A bulk exciton with Rashba coupling in both bands

In effective atomic units, H = ½p² + ½(σ_xp_y − σ_yp_x) + 0.4(τ_xp_y − τ_yp_x) − 1/r describes the relative motion at zero total momentum, with Pauli matrices σ and τ for the two carriers and no exchange. Enclose E, the lowest level with J_z = L_z + (σ_z + τ_z)/2 = 0, even parity under x → −x combined with σ_xτ_x and odd parity in z, in the 3D continuum.

Bounds are rounded outwards (lower ones down, upper ones up). Gaps and percentages come from the printed numbers.

The mirror parity makes the two helicities equal, so the couplings add. Without the attraction, H₀ has in this sector the lowest band ½p² − √((0.9p_y)² + (0.9p_x)²). Its minimum is at |p| = 0.9, where the energy is E₀ = −0.9²/2 = −0.405. Below, a label (m, spin) stands for its normalized projection on the mirror sector.

Absorbing the coupling into a matrix gauge field costs at most (0.81 + 0.81)/2, so the diamagnetic inequality in z > 0 gives E ≥ −0.125 − 0.81 = −0.935. Giving 0.175p² to the attraction puts its lowest level in this sector, n = 2, at −0.125/0.35. Then the band of H₀ − 0.175p² starts at −0.9²/1.3 = −81/130. Together, E ≥ −0.9803. From above, the trial function r e^(−λr) with nℓ, m, spin = 2p, 0, ↑↓ has ⟨H⟩ = 0.5λ² − 0.5λ, and λ = 0.5 gives E ≤ −0.125.

To prove E ≥ ε, show that H − ε has no negative eigenvalue. For a share t of the kinetic energy, write H − ε = [t(p² + λ²)/2 − 1/r] + W. The bracket is diagonal in the Sturmians, which are Coulomb functions with the common exponent λ and ⟨1/r⟩ = 1. Its entries are tλn − 1, with n = radial nodes + ℓ + 1, so only the first few are negative. If W ≥ 0, then W ≥ WP(PWP)⁻¹PW for any projector P (Aronszajn), and with P on a few Sturmians that leaves a finite matrix. For one function φ, with w = ⟨s, Wφ⟩ on each Sturmian s, the determinant changes sign, so that one negative eigenvalue is lifted, if ⟨φ, Wφ⟩ + Σw²/(tλn − 1) < 0. Sturmians left out of a table have w = 0.

Take t = 0.3, λ = 1.3 and ε = −0.84. Then the band of H₀ − 0.15p² starts at −0.9²/1.4 = −81/140. That is at least ε + tλ²/2 = −0.5865, so W ≥ 0. For the single Sturmian φ with nℓ, m, spin = 2p, 0, ↑↓,
  Wφ = [1.82/r − 0.005 + ½(σ_xp_y − σ_yp_x) + 0.4(τ_xp_y − τ_yp_x)]φ.
The table has each operator's element between s and φ at λ = 1. By scaling, w is their sum with the weights −0.005/1.3 ≈ −0.0038462, 0.5 and 0.4, plus 1.82 for s = φ.
s (nℓ, m, spin) | overlap | σ_xp_y − σ_yp_x | τ_xp_y − τ_yp_x | w | tλn − 1 | w²/(tλn − 1)
2p, 0, ↑↓ | 2 | 0 | 0 | 1.812 | −0.22 | −14.92
3p, 0, ↑↓ | −1 | 0 | 0 | 0.003846 | 0.17 | 8.7e-5
3d, 1, ↓↓ | 0 | −√2 | −√2 | −1.273 | 0.17 | 9.533
The last column and ⟨φ, Wφ⟩ = 1.812 add up to −3.6 < 0. That lifts the bracket's only negative entry, so E ≥ −0.84.

Now P takes all Sturmians with n ≤ N. The upper bound is Rayleigh–Ritz's in the same shells, with its own λ, and both are checked in interval arithmetic.
N | functions | λ | t | lower | upper | gap/binding | seconds, given λ
2 | 1 | 1.3 | 0.3 | −0.84 | −0.12 | 3.8 | 0.009
3 | 3 | 1.2 | 0.25 | −0.74 | −0.44 | 1.6 | 0.008
4 | 6 | 1.2 | 0.22 | −0.678 | −0.523 | 0.81 | 0.008
6 | 15 | 1.2 | 0.174 | −0.617 | −0.582 | 0.18 | 0.009
8 | 28 | 1 | 0.19 | −0.5999 | −0.5934 | 0.034 | 0.009
11 | 55 | 1 | 0.19 | −0.59608 | −0.59575 | 0.0017 | 0.01
15 | 105 | 1 | 0.19 | −0.5959107 | −0.5959057 | 2.6e-5 | 0.02
21 | 210 | 1 | 0.19 | −0.5959083160 | −0.5959083094 | 3.5e-8 | 0.04
The binding energy obeys 0.1909083094 ≤ E₀ − E ≤ 0.1909083160, and relative gaps use its lower end. The earlier lower bounds fall short of the best upper one by 178% (diamagnetic inequality), 201% (shared kinetic energy) and 128% (one-function projection).

Perturbation theory from −1/8 adds −0.81 (ℓ = 2) at second order. Its total, −0.935, is below the best lower bound by 178% of the binding energy.

Keeping only the lowest angular momenta, at N = 15 and the same λ, with t searched afresh:
max ℓ | its weight in ψ at N = 21 (uncertified) | lower | upper
1 | 0.2597 | −0.85 | −0.12
2 | 0.3279 | −0.73 | −0.45
3 | 0.1990 | −0.678 | −0.531
4 | 0.1207 | −0.635 | −0.571
5 | 0.0525 | −0.615 | −0.584

The best Ritz function's moments (uncertified), with the first trial's in brackets, are ⟨1/r⟩ ≈ 0.346 (0.250), ⟨r⟩ ≈ 3.61 (5.00), ⟨σ_xp_y − σ_yp_x⟩ ≈ −0.940 (0), ⟨τ_xp_y − τ_yp_x⟩ ≈ −0.940 (0) and ⟨σ·τ⟩ ≈ 1.00 (1.00).

Varying a factor on the coupling:
factor | E₀ | binding at least | at most
0.3 | −0.03645 | 0.14672 | 0.14673
0.7 | −0.1985 | 0.17724 | 0.17725
1 | −0.405 | 0.19090 | 0.19091
1.4 | −0.7938 | 0.20180 | 0.20181

The sector's lowest level of H + g(σ_xp_y − σ_yp_x) is concave in g, and its slope is the mean ⟨σ_xp_y − σ_yp_x⟩. So the chords between lower bounds at ±g and E ≤ −0.5959083094 enclose that mean.
g | lower at g | lower at −g | mean ≥ | ≤
0.1 | −0.6945910141 | −0.5065586974 | −0.987 | −0.893
0.01 | −0.6053545550 | −0.5865554266 | −0.9447 | −0.9352
0.002 | −0.5977900917 | −0.5940302742 | −0.9409 | −0.9390